Two electrons on a sphere around a magnetic monopole, between two solvable couplings

Two electrons on a sphere that is pierced evenly by one flux quantum have H = ½(π₁² + π₂²) + V, with V = 3/r along the chord r, for unit radius. For a radius of 3 bohr the energy is E/9 hartree. The π are kinetic momenta, every Landau level is kept, and there is no Zeeman term. E is the lowest level with total angular momentum 0, whose states are spatially antisymmetric.

Bounds are rounded outwards (lower ones down, upper ones up), and λ's fraction of the way between the solvable couplings is rounded down. Relative errors come from the printed numbers.

Write the state as f(r) times the free state in the lowest Landau level. On f, H = 1/2 + K + V, and means ⟨…⟩ have the weight r³ on [0, 2]. Here Krᵏ = ¼k(k + 4) rᵏ − k(k + 2) rᵏ⁻². With V = λ/r and ε = E − 1/2, f = Σcₖrᵏ needs k(k + 2)cₖ = λcₖ₋₁ + [¼(k − 2)(k + 2) − ε]cₖ₋₂, with c₀ = 1.

To end at degree 1 the series needs ε = 5/4, and then c₁ = (1/3)λ and c₂ = −5/32 + (1/24)λ². The largest zero of c₂, λ² = 15/4, λ ≈ 1.93649, gives the nodeless ground state f ≈ 1 + 0.6455r.

To end at degree 2 the series needs ε = 3, and then c₁ = (1/3)λ, c₂ = −3/8 + (1/24)λ² and c₃ = −(23/360)λ + (1/360)λ³. The largest zero of c₃, λ² = 23, λ ≈ 4.79583, gives likewise f ≈ 1 + 1.599r + 0.5833r².

ε(λ) is concave, being a minimum of linear functions, and λ = 3 lies at least 0.37194 of the way from 1.93649 to 4.79583, so ε ≥ 5/4 + 0.37194 × 7/4 ≥ 1.9008. The two exact states, used as trial states, give the tangents 5/4 + 1.06351 × 0.62833 ≤ 1.9183 and 3 − 1.79583 × 0.59907 ≤ 1.9242, whose slopes are their means of 1/r.

At λ = 3 itself, take ε = 1.727, the best from a scan, and stop at degree 2, working with exact coefficients and rounding only for display:
f ≈ 1 + r + 0.15913r²
(K + V − 1.727)f ≈ 0.0003750r + 0.2026r².
Both are positive, so Barta gives ε ≥ 1.727.
With 3 and degree 1:
f ≈ 1 + r
(K + V − 3)f ≈ −1.750r.
Their signs differ everywhere, so the mean energy is lower and ε ≤ 3.

⟨Krᵏ⟩ = 0 and ⟨r⟩ = 8/5 give ⟨r²⟩ = 8/3, ⟨r³⟩ = 32/7 and ⟨r⁴⟩ = 8. So Barta's unrounded f has ⟨f²⟩ ≈ 9.3728, mean 1.727 + 0.1841435 and variance 0.001189. The series ends at degree 3 with one change of sign at λ ≈ 2.674, where the second level is therefore at least 21/4, and it rises with λ, so Temple subtracts 0.001189/(21/4 − 1.9111435).

Against the estimate ε ≈ 1.91081544 from 14 powers:
method | ε | relative error
chord | ≥ 1.9008 | 0.52%
series of degree 2 | ≥ 1.727 | 9.6%
Temple | ≥ 1.910787 | 0.0015%
better tangent | ≤ 1.9183 | 0.39%
series of degree 1 | ≤ 3 | 57%
mean of Barta's f | ≤ 1.91115 | 0.018%
Hence 2.410787 ≤ E ≤ 2.41115.